Casimir inequalities for a spin-½ Heisenberg strip with three sites, two squares and one octagon per cell

Each cell n ∈ ℤ has spins aₙ, bₙ and cₙ of length ½ (ħ = 1), and

H = Σₙ [aₙ·cₙ + cₙ·aₙ₊₂ + aₙ·aₙ₊₁ + bₙ·cₙ₊₁ + cₙ·bₙ₊₁].

Bound the ground-state energy per cell, e, in exact rationals by adding angular momenta.

Bounds and percentage ranges are rounded outwards (lower ends down, upper ends up), but a fraction's decimal after ≈ is rounded to the nearest. The gap and percentages come from the printed bounds.

Averaged over n, let x = ⟨aₙ·cₙ + cₙ·aₙ₊₂⟩/2, y = ⟨aₙ·aₙ₊₁⟩ and z = ⟨bₙ·cₙ₊₁ + cₙ·bₙ₊₁⟩/2, so that e = 2x + y + 2z. A block here is two groups of spins, with one coupling inside each and one between them. The pairs in a group of total length A add up to [A(A + 1) − Σs(s + 1)]/2, and groups of lengths A ≥ B have a scalar product in [−B(A + 1), AB]. A block's lowest level, averaged over its images under the lattice's symmetries, is a linear inequality on the means, and a linear program combines these.

Single bonds give x ≥ −3/4, y ≥ −3/4 and z ≥ −3/4, so e ≥ −3/2 − 3/4 − 3/2 = −15/4 = −3.75.

Blocks of three spins:
- c₁·(a₁ + a₃) ≥ −½×(1 + 1), so x ≥ −1/2 (the last optimum had −3/4).
- a₂·(a₁ + a₃) ≥ −½×(1 + 1), so y ≥ −1/2 (was −3/4).
- c₂·(b₁ + b₃) ≥ −½×(1 + 1), so z ≥ −1/2 (was −3/4).
Then e = 2x + y + 2z ≥ −1 − 1/2 − 1 = −5/2 = −2.5. An optimal point is x = −1/2, y = −1/2, z = −1/2.

Blocks of four spins:
- a₂·(a₁ + c₂ + a₃) ≥ −½×(3/2 + 1), so x + 2y ≥ −5/4 (was −3/2).
- c₁·(a₁ + b₂ + a₃) ≥ −½×(3/2 + 1), so 2x + z ≥ −5/4 (was −3/2).
- c₂·(b₁ + a₂ + b₃) ≥ −½×(3/2 + 1), so x + 2z ≥ −5/4 (was −3/2).
Then e = (1/2)(x + 2y) + (1/3)(2x + z) + (5/6)(x + 2z) ≥ −5/8 − 5/12 − 25/24 = −25/12 ≈ −2.0833. An optimal point is x = −5/12, y = −5/12, z = −5/12.

Blocks of five spins:
- c₂·(b₁ + a₂ + b₃ + a₄) ≥ −½×(2 + 1), so x + z ≥ −3/4 (was −5/6).
Then e = (1/2)(x + 2y) + (x + z) + (1/2)(x + 2z) ≥ −5/8 − 3/4 − 5/8 = −2. An optimal point is x = −1/4, y = −1/2, z = −1/2. Such blocks of six gain nothing in x, y and z alone.

All two-group blocks of up to six among nine consecutive spins (ordered a₁, b₁, c₁, a₂, …), with 18 unknowns, stay at −2.

From above, take products of blocks in which two groups at full length are coupled to their least total spin. The projection theorem gives the moments, and a bond between blocks has their product. Periods of 1, 2 and 3 cells were searched.
- Single spins, repeated every two cells: point a₁, b₂, c₂ up and b₁, c₁, a₂ down. Then x = −1/4, y = −1/4 and z = −1/4, so e ≤ −5/4 = −1.25.
- Pairs: nothing lower was found.
- Up to five spins: nothing lower was found.

Numerically, weighted clusters of 13 spins certify e ≥ −1.841 (1 s for the best cluster tried), and a matrix-product state of bond dimension 32 certifies e ≤ −1.746 (1 s). The gap between the rational bounds −2 and −5/4 is 0.750, about 43% of |e| ≈ 1.746. By the numerical bounds, the rational lower bound's own error is 21 to 34% of that gap.

The matrix-product state has x = −0.309, y = −0.350 and z = −0.389 (uncertified). Its excess over −2, which includes its own error, is the sum of each inequality's slack times its multiplier:

inequality | slack | multiplier | product
x + 2y ≥ −5/4 | 0.241 | 1/2 | 0.121
x + z ≥ −3/4 | 0.052 | 1 | 0.052
x + 2z ≥ −5/4 | 0.163 | 1/2 | 0.082

These products, from the rounded means, add up to 0.255.

With coupling J on the z bonds, e = 2x + y + 2Jz. Other blocks then matter too:
- a₃·(c₁ + a₂ + c₃ + a₄) ≥ −½×(2 + 1), so x + y ≥ −3/4.
- a₃·(c₁ + a₂ + c₃) ≥ −½×(3/2 + 1), so 2x + y ≥ −5/4.

J | optimal x, y, z | e ≥
0 to 1/2 | −1/2, −1/4, −1/4 | −5/4 − (1/2)J
1/2 to 4 | −1/4, −1/2, −1/2 | −1 − J